The shared deuteron in IHI⁻

In IHI⁻, let x be the part of the nuclei's displacement that changes sign when the deuteron moves from one I to the other, and y the accompanying part that does not, in mass-weighted units of 0.509 and 1.88 √u Å. In cm⁻¹, on the whole plane,

H = −65.1 ∂²/∂x² − 4.78 ∂²/∂y² + V(x) + 1010(y − x²)², V = 408x² + 72.6x⁴.

The surface was fitted to CCSD(T)/def2-TZVPPD energies near the valley, for |x| ≤ 1.25 (rms error 10 cm⁻¹); the rounded numbers define H. With other modes frozen and an approximate barrier, its splittings can be far from the molecule's. Bound the lowest levels that are even and odd in x, E₀ and E₁, and δ = E₁ − E₀. All claims are about this model, not about experiment.

Bounds, including intermediate ones and derived ones, are rounded outwards (lower ones down, upper ones up). Percentages and values of δ come from the printed numbers.

The valley y = x² has one minimum, at the centre. At each x, the motion in y is an oscillator with ground energy √(4.78·1010) ≥ 69.482. Replacing it by that number lowers H (Brattsev and Epstein's form of the Born–Oppenheimer bound). The remaining −65.1 d²/dx² + V has certified levels above 170.802 and 526.194, so E₀ and E₁ are at least 240.284 and 595.676.

The same oscillator state, f(x)exp(−a(y − x²)²/2) with a = √(1010/4.78), gives Born and Huang's upper bounds. Its dependence on x adds 2·65.1·ax² ≤ 1892.6x² to V, and the levels are at most 458.010 and 1238.078. Holding the Gaussian at y = 0.14 instead turns V into 19.796 + 125.2x² + 1082.6x⁴, and gives 282.754 and 764.072.

For a convergent lower bound, set aside 0.05 of the spring as a fixed oscillator:

1010(y − x²)² = 50.5(y − 0.14)² + 959.5S² − (50.5/0.95)(x² − 0.14)², S = y − 0.14 − (x² − 0.14)/0.95.

V plus the negative term is about −4375.516 + 1006.15x² + 19.4421(x² − 15)². So H is two oscillators, with quanta 511.86 and 31.073, plus squares. Bazley and Fox's S² ≥ SPS, with P the projector on products of N states in x, of one parity, and L in y, and the like for the other square, leaves a finite matrix. The upper ends are Ritz values in (N + 1) × (L + 1) states. Past 8 × 6, each row is the tightest on E₀ of three sizes tried.

N × L | E₀ | E₁ | δ | time
3 × 2 | [−975, 311] | [−465, 741] | [−776, 1716] | 20 ms
4 × 3 | [76, 308] | [585, 721] | [277, 645] | 20 ms
6 × 4 | [254, 292] | [672, 716] | [380, 462] | 30 ms
8 × 6 | [267, 285] | [687, 708] | [402, 441] | 40 ms
8 × 11 | [277.1, 279.9] | [700.6, 702.3] | [420.7, 425.2] | 70 ms
8 × 19 | [278.915, 278.990] | [701.757, 701.794] | [422.76, 422.88] | 200 ms
8 × 33 | [278.96314, 278.96342] | [701.7808, 701.7826] | [422.8173, 422.8195] | 500 ms

This passes the adiabatic lower bound at 6 × 4. Relative to the zero-point energy 279, that bound is off by 14%, Born and Huang's by 64% and the fixed Gaussian's by 1.4%. For this model of IHI⁻ with a deuteron, the best bounds above give 422.8173 ≤ δ ≤ 422.8195. Differences of one-sided bounds are not bounds: the valley alone gives δ ≈ 355.392 (too low), Born and Huang's state gives δ ≈ 780.068 (too high) and the fixed Gaussian gives δ ≈ 481.318 (too high).

Gaps and ratios use the printed bounds unless stated. Intermediate decimals and uncertified values are each rounded from full precision.